Squares of differential operators for a quartic dispersion

(a) On the line, with p = −i d/dx, let H = p⁴ + (1/2)px²p + x⁴ − 6x². Enclose E₀, the infimum of ⟨H⟩.
(b) As in (a), with H = p⁴ + px²p + x⁴ − 6x².
(c) As in (a), with H = p⁴ + 2px²p + x⁴ − 6x².

Bounds are rounded outwards (lower ones down, upper ones up). Gaps and percentages come from the rounded numbers as printed.

(a) H is real, so take ψ real. Products are reduced by parts: ∫fψψ′ = −½∫f′ψ², ∫fψ′ψ″ = −½∫f′ψ′² and ∫fψψ″ = ∫(½f″ψ² − fψ′²).

The squares
  ‖ψ″ − (1/4)x²ψ + (4/5)ψ‖² = ⟨p⁴ + (1/2)px²p − (8/5)p² + (1/16)x⁴ − (2/5)x² + 7/50⟩
  (15/16)‖x²ψ − (76/25)ψ‖² = ⟨(15/16)x⁴ − (57/10)x² + 1083/125⟩
  (8/5)‖ψ′ + (3/16)xψ‖² = ⟨(8/5)p² + (9/160)x² − 3/10⟩
  (7/160)‖xψ‖² = ⟨(7/160)x²⟩
add up to ⟨H + 1063/125⟩, so E₀ ≥ −1063/125 = −8.504.

Mixing xψ′ into the squares does better:
  ‖ψ″ + x²ψ + (25/16)xψ′ − (11/16)ψ‖² = ⟨p⁴ + (113/256)px²p − (3/16)p² + x⁴ − (97/16)x² + 227/64⟩
  (15/256)‖xψ′ + (1/5)ψ‖² = ⟨(15/256)px²p − 3/320⟩
  (3/16)‖ψ′ + (1/2)xψ‖² = ⟨(3/16)p² + (3/64)x² − 3/32⟩
  (1/64)‖xψ‖² = ⟨(1/64)x²⟩
These add up to ⟨H + 551/160⟩, so E₀ ≥ −551/160 > −3.444.

The state e^(−x²/4) has ⟨p⁴⟩ = 3/16, ⟨px²p⟩ = 3/4, ⟨x⁴⟩ = 3 and ⟨x²⟩ = 1, so E₀ ≤ 3/16 + 3/8 + 3 − 6 = −39/16 < −2.437.

The state (1 + 4x²/5)e^(−2x²/5) has ⟨p⁴⟩ = 12/25, ⟨px²p⟩ = 57/44, ⟨x⁴⟩ = 4425/704 and ⟨x²⟩ = 155/88, so E₀ ≤ 12/25 + 57/88 + 4425/704 − 465/44 < −3.154.

So −3.444 ≤ E₀ ≤ −3.154, a gap of 5.3% of the height above the least value of H's Weyl symbol (5.45). Numerically (uncertified) E₀ ≈ −3.2958. On the same scale the lower bounds −8.504 and −3.444 miss it by 96% and 2.7%, and the upper bounds −2.437 and −3.154 by 16% and 2.6%.

(b) The squares
  ‖ψ″ − (1/2)x²ψ + (25/16)ψ‖² = ⟨p⁴ + px²p − (25/8)p² + (1/4)x⁴ − (25/16)x² + 369/256⟩
  (3/4)‖x²ψ − (73/24)ψ‖² = ⟨(3/4)x⁴ − (73/16)x² + 5329/768⟩
  (25/8)‖ψ′ + (9/50)xψ‖² = ⟨(25/8)p² + (81/800)x² − 9/16⟩
  (19/800)‖xψ‖² = ⟨(19/800)x²⟩
add up to ⟨H + 1501/192⟩, so E₀ ≥ −1501/192 > −7.818.

Mixing xψ′ into the squares does better:
  ‖ψ″ + x²ψ + (17/10)xψ′ − (1/2)ψ‖² = ⟨p⁴ + (89/100)px²p − (7/10)p² + x⁴ − (61/10)x² + 31/10⟩
  (11/100)‖xψ′ + (5/11)ψ‖² = ⟨(11/100)px²p − 3/110⟩
  (7/10)‖ψ′ + (5/14)xψ‖² = ⟨(7/10)p² + (5/56)x² − 1/4⟩
  (3/280)‖xψ‖² = ⟨(3/280)x²⟩
These add up to ⟨H + 621/220⟩, so E₀ ≥ −621/220 > −2.823.

The state e^(−x²/4) has ⟨p⁴⟩ = 3/16, ⟨px²p⟩ = 3/4, ⟨x⁴⟩ = 3 and ⟨x²⟩ = 1, so E₀ ≤ 3/16 + 3/4 + 3 − 6 = −33/16 < −2.062.

The state (1 + x²/2)e^(−3x²/8) has ⟨p⁴⟩ = 15/64, ⟨px²p⟩ = 13/12, ⟨x⁴⟩ = 148/27 and ⟨x²⟩ = 14/9, so E₀ ≤ 15/64 + 13/12 + 148/27 − 28/3 = −4379/1728 < −2.534.

So −2.823 ≤ E₀ ≤ −2.534, a gap of 4.9% of the height above the least value of H's Weyl symbol (5.87). Numerically (uncertified) E₀ ≈ −2.6285. On the same scale the lower bounds −7.818 and −2.823 miss it by 88% and 3.3%, and the upper bounds −2.062 and −2.534 by 9.7% and 1.6%.

(c) The squares
  ‖ψ″ − x²ψ + (25/8)ψ‖² = ⟨p⁴ + 2px²p − (25/4)p² + x⁴ − (25/4)x² + 497/64⟩
  (25/4)‖ψ′ + (9/50)xψ‖² = ⟨(25/4)p² + (81/400)x² − 9/8⟩
  (19/400)‖xψ‖² = ⟨(19/400)x²⟩
add up to ⟨H + 425/64⟩, so E₀ ≥ −425/64 > −6.641.

Mixing xψ′ into the squares does better:
  ‖ψ″ + x²ψ + 2xψ′ − (1/5)ψ‖² = ⟨p⁴ + 2px²p − (8/5)p² + x⁴ − (32/5)x² + 61/25⟩
  (8/5)‖ψ′ + (1/2)xψ‖² = ⟨(8/5)p² + (2/5)x² − 4/5⟩
These add up to ⟨H + 41/25⟩, so E₀ ≥ −41/25 = −1.64.

The state e^(−x²/4) has ⟨p⁴⟩ = 3/16, ⟨px²p⟩ = 3/4, ⟨x⁴⟩ = 3 and ⟨x²⟩ = 1, so E₀ ≤ 3/16 + 3/2 + 3 − 6 = −21/16 < −1.312.

The state (1 + x²/4)e^(−3x²/8) has ⟨p⁴⟩ = 171/1088, ⟨px²p⟩ = 59/68, ⟨x⁴⟩ = 524/153 and ⟨x²⟩ = 58/51, so E₀ ≤ 171/1088 + 59/34 + 524/153 − 116/17 = −14749/9792 < −1.506.

So −1.640 ≤ E₀ ≤ −1.506, a gap of 2.1% of the height above the least value of H's Weyl symbol (6.45). Numerically (uncertified) E₀ ≈ −1.5511. On the same scale the lower bounds −6.641 and −1.640 miss it by 79% and 1.4%, and the upper bounds −1.312 and −1.506 by 3.7% and 0.70%.